The dipole moment μ_z of triplet CrO₂ from energy bounds alone

CrO₂ lies in the yz plane, with z pointing from Cr along the bisector of its two equal bonds. It has Cr–O = 1.58 Å and ∠OCrO = 130°. Ĥ is the Coulomb Hamiltonian of 18 electrons (22 more are frozen) in 11 orbitals: 7a₁² 4b₂² 8a₁² 5b₂² 1a₂² 9a₁² 3b₁² 6b₂² 4b₁¹ 10a₁¹ of Hartree–Fock (ROHF) in def2-TZVP, and the lowest of the 4 virtual combinations closest to the MINAO space. Its rounded integrals define a finite-basis problem, not the continuum one. Energies are in mEh, with totals counted from E(ROHF) = −1192.929 Eh. The spin-averaged Fock levels are 7a₁ −1240 (84% on O), 4b₂ −1206 (92% on O), 8a₁ −581 (76% on O), 5b₂ −557 (66% on O), 1a₂ −526 (70% on O), 9a₁ −473 (95% on O), 3b₁ −467 (95% on O), 6b₂ −453 (99% on O), 4b₁ −216 (96% on Cr), 10a₁ −215 (96% on Cr) and 11a₁ 9 (91% on Cr). Percentages are uncertified weights of orbitals on sets of like atoms and, below, of vectors in excitations i → a of the ROHF determinant (only the largest are listed).

ψ is the lowest of 369 ³B₁ states (in C₂v), and A is the dipole moment μ_z, Σqz over all charges q, about the centre of nuclear charge (in D). Operators are projected on these states. Enclose ⟨A⟩ in ψ from the concavity of the lowest energy of Ĥ + λA, using a sharp floor under the second level and these trial states, found anew at each λ in fixed orbitals: Ritz vectors in the Hartree–Fock determinant's Krylov spaces. Bounds are rounded outwards. Widths are taken from the printed bounds; other table entries, intermediate steps and diagnostics use unrounded values.

As exceptions, the worked example's bounds on ⟨A⟩, its δ, each λ* and ratios quoted in the text come from the printed numbers. The Ritz bound U is rounded up, and Temple's L down.

Shell by shell, ROHF gives 15.419 (frozen electrons) − 2×1.529 (7a₁) − 2×1.653 (4b₂) − 2×1.595 (8a₁) − 2×0.768 (5b₂) − 2×0.944 (1a₂) − 2×1.766 (9a₁) − 2×1.695 (3b₁) − 2×1.857 (6b₂) + 1.445 (4b₁) + 1.290 (10a₁) ≈ −5.46. A's spectrum lies between A₋ = −6.2 and A₊ = 13.2. With ψ as a trial state, the lowest ³B₁ level of Ĥ + λ(A + 5.5) obeys E₀(λ) ≤ E₀(0) + λ(⟨A⟩ + 5.5). So ⟨A⟩ is enclosed by a Ritz bound U ≥ E₀(0) and Temple's L = E − σ²/(β − E) ≤ E₀(±λ), where E and σ are a trial state's mean energy and spread. β is the second level (at λ = 0, 53% 10a₁ → 11a₁) rounded down, and is proved by an untimed Cholesky factorization after lifting the lowest state. λ is in mEh per D.

Krylov 6 (6 functions) has U = −4.295. At λ = 10, L = −4.1976 − 9.3952²/(149 + 4.1976) ≈ −4.774, so ⟨A⟩ ≥ −5.5 + (−4.774 + 4.295)/10 ≈ −5.55. At λ = −5, L = −4.8699 − 7.1431²/(110 + 4.8699) ≈ −5.315, so ⟨A⟩ ≤ −5.5 + (−4.295 + 5.315)/5 ≈ −5.29.
λ | E | σ | β | L | ⟨A⟩
−20 | −9.737 | 15.0 | 66 | −12.698 | ≤ −5.07
−10 | −5.883 | 8.68 | 96 | −6.622 | ≤ −5.26
−5 | −4.870 | 7.14 | 110 | −5.315 | ≤ −5.29
−2 | −4.478 | 6.90 | 118 | −4.868 | ≤ −5.21
−1 | −4.380 | 6.94 | 121 | −4.765 | ≤ −5.03
0 | −4.296 | 7.04 | 123 | −4.686 | –
2 | −4.172 | 7.38 | 129 | −4.581 | ≥ −5.65
5 | −4.088 | 8.12 | 136 | −4.559 | ≥ −5.56
10 | −4.198 | 9.40 | 149 | −4.774 | ≥ −5.55
20 | −5.178 | 10.5 | 170 | −5.812 | ≥ −5.58
50 | −11.866 | 12.3 | 216 | −12.526 | ≥ −5.67

Summed over excited states, the uncertified curvature −E₀″(0) is χ = 2×0.552²/128 (53% 10a₁ → 11a₁) + 2×0.665²/205 (62% 9a₁ → 11a₁) + 2×0.521²/214 (58% 9a₁ → 11a₁) + 2×0.269²/222 (82% 9a₁ → 11a₁) + … ≈ 0.0153. If the uncertainty δ = U − L(0) = 0.391 and χ stayed constant, ±λ would give a width of 2δ/λ + χλ, which is least, 0.22, at λ* = √(0.782/0.0153) ≈ 7.1. Of the actual 0.26, rounding aside, about 50% comes from the errors of L, 43% from curvature and the rest from the error of U. Upper bounds E cannot replace L: doing so at λ = ±0.5 would claim [−5.4272, −5.4199], and miss the true −5.4299.

For each trial space, trying round λ in a range set by λ*, the excitation gap and A's spread, and with the width in units of 0.0291, the distance from ROHF's −5.4590 to the uncertified true −5.4299:
trial | dimension | ms each | δ | λ* | best λ tried | lower | upper | width
ROHF | 1 | <0.1 | 29 | 62 | 50, −20 | −6.2 | −2.3 | 130
Krylov 2 | 2 | 0.3 | 8.1 | 33 | 20, −10 | −6.0 | −4.1 | 65
Krylov 4 | 4 | 0.4 | 2.3 | 17 | ±10 | −5.79 | −4.83 | 33
Krylov 6 | 6 | 0.7 | 0.39 | 7.1 | 10, −5 | −5.55 | −5.29 | 8.9
Krylov 8 | 8 | 0.8 | 0.082 | 3.3 | 5, −2 | −5.50 | −5.38 | 4.1
Krylov 12 | 12 | 1 | 0.011 | 1.2 | ±1 | −5.449 | −5.411 | 1.3
Krylov 16 | 16 | 1 | 0.00025 | 0.18 | ±0.2 | −5.4327 | −5.4270 | 0.20

From Krylov 6 to Krylov 16, δ shrinks 1600-fold and the width 46-fold. The ROHF value, −5.45899, is first excluded by Krylov 12, and Krylov 16 proves that correlation in this space raises ⟨A⟩ by 0.0262 to 0.0320 D. ⟨A⟩ is negative, as ROHF is the first to prove. Of the uncertified shift, 0.0291, changes of occupation (chiefly 8a₁ −0.005, 9a₁ −0.002, 3b₁ −0.002, 4b₁ +0.002 and 11a₁ +0.009) supply 0.0404. The other −0.0113 is off-diagonal, A_pq times the density matrix, with its largest terms from 9a₁–11a₁ (2×0.688×(−0.0155) ≈ −0.021), 10a₁–11a₁ (2×0.420×(−0.0163) ≈ −0.014) and 9a₁–10a₁ (2×0.465×0.0141 ≈ 0.013).

Varying Cr–O, with new orbitals, Krylov 16 gives:
Cr–O | ROHF value | β − U | δ | λ | lower | upper
1.40 Å | −4.6 | 126 | 0.00046 | ±0.2 | −4.5850 | −4.5757
1.58 Å | −5.459 | 127 | 0.00025 | ±0.2 | −5.4327 | −5.4270
1.70 Å | −5.891 | 114 | 0.0011 | ±0.5 | −5.852 | −5.840

So ⟨A⟩ falls at each step from 1.40 Å to 1.70 Å.